Ground-state bootstrap of a loop of three Josephson junctions

Superconducting islands 1 and 2 and the ground, 0, are joined by the junctions 1–0, 1–2 (two pairs at a time, flux phase π/2) and 2–0. A junction of the default area, 1, has capacitance C and Josephson energy 4, in units of e²/2C. H = 4nᵀc⁻¹n + V, where c is the capacitance matrix in units of C, nⱼ = −i ∂/∂φⱼ counts Cooper pairs, with no cut-off, and
  V = −4 cos φ₁ − 4 cos φ₂ + 4 sin(2φ₁ − 2φ₂).
Bound the ground energy E₀ on both sides.

Bounds, including derived ones, are rounded outwards (lower ones down, upper ones up). Gaps and growth factors come from the printed numbers.

Here c = [2, −1; −1, 2], so the charging energy is (8n₁² + 8n₁n₂ + 8n₂²)/3. The ground state is invariant under (φ₁, φ₂) → (−φ₂, −φ₁). For an angle θ, write i[H, θ] = 2κm with [θ, m] = i, and V′ = i[m, V]. The stationarity of m sin tθ is the recursion 2κt⟨m cos tθ m⟩ = ⟨V′ sin tθ⟩ − ½κt³⟨cos tθ⟩. For instance, at t = 1:
  θ = 2φ₁ − 2φ₂: κ = 32/3, m = 0.25n₁ − 0.25n₂, V′ = sin φ₁ − sin φ₂ + 4 cos(2φ₁ − 2φ₂)
    ⟨m cos θ m⟩ = (3⟨cos(2φ₁ − φ₂)⟩ + 3⟨cos(φ₁ − 2φ₂)⟩ − 32⟨cos(2φ₁ − 2φ₂)⟩ − 3⟨cos(3φ₁ − 2φ₂)⟩ − 3⟨cos(2φ₁ − 3φ₂)⟩ + 12⟨sin(4φ₁ − 4φ₂)⟩)/128
  θ = φ₁: κ = 8/3, m = n₁ + 0.5n₂, V′ = 4 sin φ₁ + 2 sin φ₂ + 4 cos(2φ₁ − 2φ₂)
    ⟨m cos θ m⟩ = (6 − 4⟨cos φ₁⟩ − 6⟨cos 2φ₁⟩ − 3⟨cos(φ₁ + φ₂)⟩ + 3⟨cos(φ₁ − φ₂)⟩ − 6⟨sin(φ₁ − 2φ₂)⟩ + 6⟨sin(3φ₁ − 2φ₂)⟩)/16

For a real periodic F, H is the local energy ε = (H exp F)/exp F plus a positive form in the operators ∂ⱼ − ∂ⱼF. Take
  F = 0.68 cos φ₁ + 0.68 cos φ₂ − 0.25 sin(2φ₁ − 2φ₂)
  ∂₁F = −0.68 sin φ₁ − 0.5 cos(2φ₁ − 2φ₂)
  ∂₂F = −0.68 sin φ₂ + 0.5 cos(2φ₁ − 2φ₂)
  ε = (−2937 − 4100 cos φ₁ − 4100 cos φ₂ + 1156 cos 2φ₁ + 1156 cos(φ₁ + φ₂) − 1156 cos(φ₁ − φ₂) + 1156 cos 2φ₂ + 850 sin(2φ₁ − φ₂) + 850 sin(φ₁ − 2φ₂) + 2500 sin(2φ₁ − 2φ₂) − 850 sin(3φ₁ − 2φ₂) − 850 sin(2φ₁ − 3φ₂) − 625 cos(4φ₁ − 4φ₂))/1875
A sum of squares proves ε ≥ −6.1, so E₀ ≥ −6.1. With more harmonics,
  F = 0.81 cos φ₁ + 0.81 cos φ₂ − 0.04 cos 2φ₁ − 0.01 cos(φ₁ + φ₂) − 0.06 cos(φ₁ − φ₂) − 0.04 cos 2φ₂ − 0.27 sin(2φ₁ − 2φ₂)
  ε = (−16205 − 11775 cos φ₁ − 11775 cos φ₂ + 3361 cos 2φ₁ − 432 sin 2φ₁ + 5865 cos(φ₁ + φ₂) − 7809 cos(φ₁ − φ₂) − 648 sin(φ₁ − φ₂) + 3361 cos 2φ₂ + 432 sin 2φ₂ − 1296 cos 3φ₁ − 891 cos(2φ₁ + φ₂) + 162 cos(2φ₁ − φ₂) + 4374 sin(2φ₁ − φ₂) − 891 cos(φ₁ + 2φ₂) + 162 cos(φ₁ − 2φ₂) + 4374 sin(φ₁ − 2φ₂) − 1296 cos 3φ₂ + 64 cos 4φ₁ + 24 cos(3φ₁ + φ₂) + 48 cos(3φ₁ − φ₂) + 67 cos(2φ₁ + 2φ₂) − 28 cos(2φ₁ − 2φ₂) + 8400 sin(2φ₁ − 2φ₂) + 24 cos(φ₁ + 3φ₂) + 48 cos(φ₁ − 3φ₂) + 64 cos 4φ₂ − 4374 sin(3φ₁ − 2φ₂) − 4374 sin(2φ₁ − 3φ₂) + 432 sin(4φ₁ − 2φ₂) + 648 sin(3φ₁ − 3φ₂) + 432 sin(2φ₁ − 4φ₂) − 2916 cos(4φ₁ − 4φ₂))/7500
Now ε ≥ −5.7, so E₀ ≥ −5.7.

At level L, an operator O combines products of up to L of V's exponentials, and of up to L − 1 with one nⱼ. Every state has ⟨O†O⟩ ≥ 0, and the ground state is stationary and has ⟨O†[H, O]⟩ ≥ 0 too. The least and greatest ⟨H⟩ that they allow bound E₀, by exactly checked semidefinite duals. The gap is from the lower bound to the best trial energy, relative to the energy gained from V, −E₀ ≈ 4.83.

L | operators | lower, from ⟨O†O⟩ alone | lower | upper | gap | seconds
1 | 9 | −6.29 | −5.93 | none | 0.23 | 0.08
2 | 39 | −4.853 | −4.839 | −1.39 | 0.0026 | 1
3 | 103 | −4.8296 | −4.826469 | −3.29 | 1.5×10⁻⁵ | 17

Trial states give E₀ ≤ −3.93 (a product state) and E₀ ≤ −4.826397 (all |nⱼ| ≤ 15). With constraints left out at level 2:

restriction | lower | distance from the best trial energy grows by
no exponential multiplies an nⱼ | −4.907 | ×6.4
only multiples of one term's angle | −4.892 | ×5.2
⟨O†[H, O]⟩ ≥ 0 only at level 1, stationarity kept | −4.851 | ×2.0
no product of two exponentials | −4.99 | ×13
no new operator uses φ₁ or φ₂ | −5.53 | ×56

The constraints bound other means too. The last two columns are uncertified.

mean of | certified at level 2, with ⟨H⟩ ≤ the trial energy | an optimum of ⟨O†O⟩ ≥ 0 at level 1 | product state
cos φ₁ | [0.717, 0.732] | 0.77 | 0.73
sin(2φ₁ − 2φ₂) | [−0.432, −0.407] | −0.53 | −0.088
n₁² | [0.671, 0.724] | 0.51 | 0.42
n₁n₂ | [−0.426, −0.377] | −0.28 | 0 within 10⁻⁴
cos(2φ₁ − 2φ₂) | [0.095, 0.112] | 0 within 10⁻⁴ | 0.069

O = −0.4 cos φ₁ − sin φ₁ + 0.4 cos φ₂ − sin φ₂ has zero mean, ⟨O[H, O]⟩ ≤ 6.045 and ⟨O²⟩ ≥ 1.12, so E₁ − E₀ ≤ 5.398 (diagonalization gives 2.957). Second-order perturbation theory gives −6.75, which is provably too low. The harmonic approximation min V + ½Σω, with min V ≈ −11.457 and ω ≈ 5.48, 9.70, gives −3.867, which is provably too high.